Delsarte–Yudin bounds for 112 particles on the sphere S³ with the Yukawa repulsion exp(−2.5r)/r

N = 112 classical particles lie on the unit sphere in ℝ⁴, and r is the chord between two. The energy E sums exp(−2.5r)/r over all 6216 pairs, and E₀ is its minimum.

Bounds are rounded outwards (lower ones down, upper ones up). Gaps come from the printed bounds, and shares of the gap are rounded so that they add up.

Write exp(−2.5r)/r as f(t), with t = x·y = 1 − r²/2. The zonal polynomials of S³ are P₁ = t, P₂ = (4t² − 1)/3, P₃ = 2t³ − t, P₄ = (16t⁴ − 12t² + 1)/5, P₅ = (16t⁵ − 16t³ + 3t)/3, P₆ = (64t⁶ − 80t⁴ + 24t² − 1)/7, … By the addition theorem, each structure factor S_k = 1 + (1/56) Σ_pairs P_k(t) is a sum of squares. For h = Σ c_k P_k,
E = 6272 c₀ − 56 h(1) + Σ_pairs (f − h) + 56 Σ_(k≥1) c_k S_k,
so E₀ ≥ 6272 c₀ − 56 h(1) if h ≤ f and c₁, c₂, … ≥ 0.

Where should h touch f? The uniform moments are ⟨t^j⟩ = 0, 1/4, 0, 1/8, 0, 5/64, 0, 7/128, 0, … If S₁ to S_m vanished, a particle's 111 partners would have Σ t^j = 112⟨t^j⟩ − 1 = −1, 27, −1, 13, −1, 31/4, −1, 41/8, −1, … up to j = m. Rule m, the Gauss or Radau quadrature for these sums, puts w partners at each root t of a polynomial. As f's derivatives are nonnegative, its Hermite interpolant there is an h ≤ f. Each has c_k ≥ 0, and proves E₀ ≥ 56 Σ w f. The last column is the rule's own 1 + Σ w P_(m+1)(t), which no real configuration can make negative. The table skips some m, and its entries are calculated from the unrounded t and w.
m | polynomial | t (w) | f(t) | lower bound | S_(m+1)
1 | 111t + 1 | −0.009 (111) | 0.02019 | 125 | −36
2 | (t + 1)(55t − 13) | −1 (22.03), 0.236 (88.97) | 0.003369, 0.03683 | 187 | −40
3 | 107t² + 3t − 26 | −0.507 (54.94), 0.479 (56.06) | 0.007505, 0.07637 | 262 | −21
4 | (t + 1)(78t² − 23t − 13) | −1 (7.8), −0.287 (61.3), 0.581 (41.9) | 0.003369, 0.01130, 0.1110 | 300.7 | −22
5 | 98t³ + 6t² − 47t − 1 | −0.713 (27.15), −0.021 (54.84), 0.673 (29.01) | 0.005280, 0.01964, 0.1641 | 334.8 | −13
7 | 328t⁴ + 40t³ − 231t² − 15t + 18 | −0.816 (14.72), −0.332 (38.86), 0.267 (39.94), 0.759 (17.48) | 0.004478, 0.01035, 0.03998, 0.2545 | 364.7 | −8.7
8 | (t + 1)(240t⁴ − 56t³ − 144t² + 21t + 9) | −1 (1.9), −0.697 (21.47), −0.198 (38.53), 0.348 (34.31), 0.780 (14.79) | 0.003369, 0.005426, 0.01348, 0.05048, 0.2868 | 370.51 | −7.8
9 | 304t⁵ + 80t⁴ − 272t³ − 48t² + 45t + 3 | −0.875 (8.4), −0.534 (25.56), −0.064 (35.27), 0.416 (28.87), 0.794 (12.9) | 0.004076, 0.007160, 0.01788, 0.06211, 0.3127 | 373.79 | −3.8
10 | (t + 1)(24t⁵ − 20t³ + 3t) | −1 (1), −0.798 (12.28), −0.443 (26.39), 0 (32.67), 0.443 (26.39), 0.798 (12.28) | 0.003369, 0.004603, 0.008422, 0.02061, 0.06769, 0.3216 | 374.63 | 0
The rule for m = 11 is the same. Rule 10 has S₁₂ = 11, S₁₃ = 0, S₁₄ = −4.1, S₁₅ = 0, S₁₆ = 1.7.

For an explicit h of degree 5, round the nodes to −0.7, −0.7, 0, 0, 0.7, 0.7 (doubled where h is tangent). Calculated unrounded and shown to 5 decimals, f's divided differences are
order 0: 0.0054, 0.0054, 0.02061, 0.02061, 0.18617, 0.18617
order 1: 0.00891, 0.02173, 0.04673, 0.23652, 0.91116
order 2: 0.01831, 0.03572, 0.27113, 0.96377
order 3: 0.02487, 0.16815, 0.98948
order 4: 0.10234, 0.58667
order 5: 0.34595
h = 0.0054 + 0.00891(t + 0.7) + 0.01831(t + 0.7)² + 0.02487(t + 0.7)²t + 0.10234(t + 0.7)²t² + 0.34595(t + 0.7)²t²(t − 0.7)
= 0.02061 + 0.04673t − 0.01538t² − 0.00137t³ + 0.34451t⁴ + 0.34595t⁵
= 0.05982 + 0.15416 P₁ + 0.18225 P₂ + 0.17229 P₃ + 0.10766 P₄ + 0.06487 P₅.
Here f − h = (t + 0.7)²t²(t − 0.7)² f⁽⁶⁾(ξ)/720 ≥ 0, h(1) = 0.741 and E₀ ≥ 333.

Rule 10 violates S₁₄ ≥ 0. Linear programs go further, with h ≤ f proved in interval arithmetic.
degree | k > 10 held at S_k ≈ 0 | nearest shells t (w) with w ≥ 0.01, uncertified | lower bound | next S_k ≤ −0.002 (k ≤ 30) | seconds
14 | 14 | 0.042 (27.91), 0.451 (25.32), 0.799 (12.14) | 374.776 | S₁₅ = −3.0 | 0.1
15 | 13, 14, 15 | 0.097 (20.7), 0.458 (24.29), 0.8 (12.04) | 374.855 | S₁₆ = −3.6 | 0.1
16 | 13, 14, 15, 16 | 0.193 (13.77), 0.471 (22.14), 0.801 (11.91) | 374.958 | S₁₇ = −2.8 | 0.1
17 | 13, 14, 15, 16, 17 | 0.266 (12.61), 0.484 (19.61), 0.801 (11.8) | 375.025 | S₁₈ = −1.3 | 0.1
30 | 13, 14, 15, 16, 17, 18, 21, 22, 25, 26, 27, 28 | 0.297 (12.65), 0.49 (18.14), 0.801 (11.76) | 375.047 | – | 0.2

The best of 1000 numerical descents has, numerically, 58 kinds of site, with t from −0.999 to 0.842. Its verified energy gives 375.047 ≤ E₀ ≤ 375.690. Random positions average 542.1, so the correlation energy (the amount that the upper bound saves) is 166.4. Relative to the correlation energy, the gap is 151% at degree 1, 113% at 2, 68% at 3, 45% at 4, 25% at 5, 6.6% at 7, 3.1% at 8, 1.1% at 9, 0.64% at 10, 0.55% at 14, 0.50% at 15, 0.44% at 16, 0.40% at 17 and 0.39% at 30.

Of the remaining gap of 0.643, Σ (f − h) supplies 48.1% (all shares are uncertified, and from unrounded values). Here the trial's pairs are assigned to the relaxed optimum's nearest shell in t, for the first 7 of 12:
r | partners, relaxed | partners, trial | share of gap
0.630 | 11.8 | 11.91 | 43.7%
1.010 | 18.1 | 18.55 | 3.9%
1.185 | 12.7 | 12.55 | 0.4%
1.421 | 24.3 | 20.86 | 0.1%
1.504 | 3.92 | 7.7 | under 0.1%
1.625 | 10.9 | 10.52 | under 0.1%
1.738 | 15.8 | 13.68 | under 0.1%
The S_k supply 51.9%, with 18.1% from those that the next table leaves out. Forbidding P_k at degree 30 adds the last column to the relative gap. A 0 means zero within the solvers' tolerance.
k | c_k | relaxed S_k | trial S_k | share of gap | loss
1 | 0.188 | 0 | 6.5×10⁻⁶ | under 0.1% | 198%
2 | 0.252 | 0 | 0.00057 | 1.3% | 136%
8 | 0.0429 | 0 | 0.017 | 6.5% | 5.6%
9 | 0.0183 | 0 | 0.056 | 8.9% | 2.2%
10 | 0.00489 | 0 | 0.26 | 11.1% | 0.23%
11 | 0 | 2.4 | 2.5 | 0% | 0
12 | 0 | 6.7 | 5.6 | 0% | 0
13 | 0.00166 | 0 | 0.42 | 6.0% | 0.055%

No slack term can exceed the gap, so a ground state has every r ≥ 0.28 (by interval bounds on the last f − h; the trial's least is 0.562) and S₁ ≤ 0.643/(56c₁) ≤ 0.062, or |Σx| ≤ 2.7.